A particle in a polyiamond of 20 triangles

·· ·· ·· ▲A ·· ▲B ▼C ·· ··
▲D ·· ·· ▼E ▲F ▼G ▲H ·· ··
▼I ▲J ▼K ▲L ▼M ▲N ▼O ▲P ▼Q
·· ▼R ·· ▼S ▲T ·· ·· ·· ··

These equilateral triangles of side 1 are joined along their common edges. Bound the lowest eigenvalue λ₁ of the continuum −∇² with hard walls. Is the uncorrected Crouzeix–Raviart level a lower bound?

Bounds are rounded outwards (lower ones down, upper ones up), and the tabulated levels μ are rounded down. Gaps and percentages come from the printed numbers.

The area is 5√3, so Faber–Krahn gives λ₁ ≥ 2.097. Along the three lattice directions, chord lengths ℓ are at most (5, 4, 3) in M; (5, 4, 2) in L; (5, 3, 2) in N and O. Each chord costs at least π²/ℓ², |∇ψ|² is 2/3 of the three squared derivatives' sum, and no triangle, listed or not, has a smaller Σ1/ℓ² than the first, so λ₁ ≥ (2π²/3)(1/25 + 1/16 + 1/9) ≥ 1.405.

Crouzeix–Raviart functions are linear on each triangle and match only at edge midpoints. Their lowest level μ obeys μu = 16u − 4s, where s sums u over the other edges of an edge's two triangles. By Collatz–Wielandt, the largest s/u for any positive u on the 20 inner edges bounds μ from below:

edge | u | s | s/u ≤
AE | 20 | 63 | 3.150
BC | 16 | 49 | 3.063
BG | 49 | 16 + 83 + 55 = 154 | 3.143
DI | 5 | 13 | 2.600
EF | 63 | 20 + 83 + 95 = 198 | 3.143
FG | 83 | 49 + 63 + 95 + 55 = 262 | 3.157
FM | 95 | 63 + 83 + 83 + 71 = 300 | 3.158
GH | 55 | 49 + 83 + 42 = 174 | 3.164
HO | 42 | 55 + 46 + 31 = 132 | 3.143
IJ | 13 | 5 + 24 + 12 = 41 | 3.154
JK | 24 | 13 + 12 + 49 = 74 | 3.084
JR | 12 | 13 + 24 = 37 | 3.084
KL | 49 | 24 + 83 + 47 = 154 | 3.143
LM | 83 | 95 + 49 + 47 + 71 = 262 | 3.157
LS | 47 | 49 + 83 + 15 = 147 | 3.128
MN | 71 | 95 + 83 + 46 = 224 | 3.155
NO | 46 | 42 + 71 + 31 = 144 | 3.131
OP | 31 | 42 + 46 + 10 = 98 | 3.162
PQ | 10 | 31 | 3.100
ST | 15 | 47 | 3.134

So μ ≥ 16 − 4×174/55 = 184/55, from GH. Liu's bound 1/λ₁ ≤ 1/μ + (0.1893h)² allows for what such functions miss on triangles of side h. With h = 1 it gives λ₁ ≥ 2.987. From above, take a continuous piecewise linear ψ with these values on the lattice with h = 1/2, where dots lie on the wall:

                 ·       ·   ·   ·
               ·   ·   ·   2   ·
     ·       ·   2   ·   7   ·
   ·   ·       ·   8  15  13   ·
 ·   0   ·   ·   ·  15  19  12   ·   ·   ·
   ·   0   1   3   8  13  12   6   1   ·
     ·   0   ·   3   ·   ·   ·   ·   ·
       ·   ·   ·   1   ·
         ·       ·   ·   ·

With Σψ² = 1679 and Σψψ′ = 3494 over neighbouring pairs, λ₁ ≤ 32(5037 − 3494)/(5037 + 3494) ≤ 5.788. On finer meshes, the same two methods give:

h | edges | μ | lower | upper | gap/upper | time
1/2 | 100 | 4.253 | 4.096 | 5.780 | 29% | 7 ms
1/4 | 440 | 4.6123 | 4.565 | 5.163 | 12% | 10 ms
1/8 | 1840 | 4.755 | 4.742 | 4.969 | 4.6% | 30 ms
1/16 | 7520 | 4.81318 | 4.8099 | 4.8989 | 1.8% | 0.3 s (also bounding λ₂ to λ₅)

Given λ₂ ≥ 8.98 from the last mesh, Lehmann–Goerisch with 2777 quartic functions narrows this to 4.85387 ≤ λ₁ ≤ 4.85431.

At h = 1, μ ≈ 3.401. With λ₁ ≈ 4.8541, and from h = 1 to 1/16, μ/λ₁ − 1 is −30%, −12%, −5.0%, −2.0% and −0.84%. So μ isn't seen to exceed λ₁ on these meshes, though only Liu's term guarantees a bound. That term accounts for 21% of the slack at h = 1/2 and 7.4% at 1/16.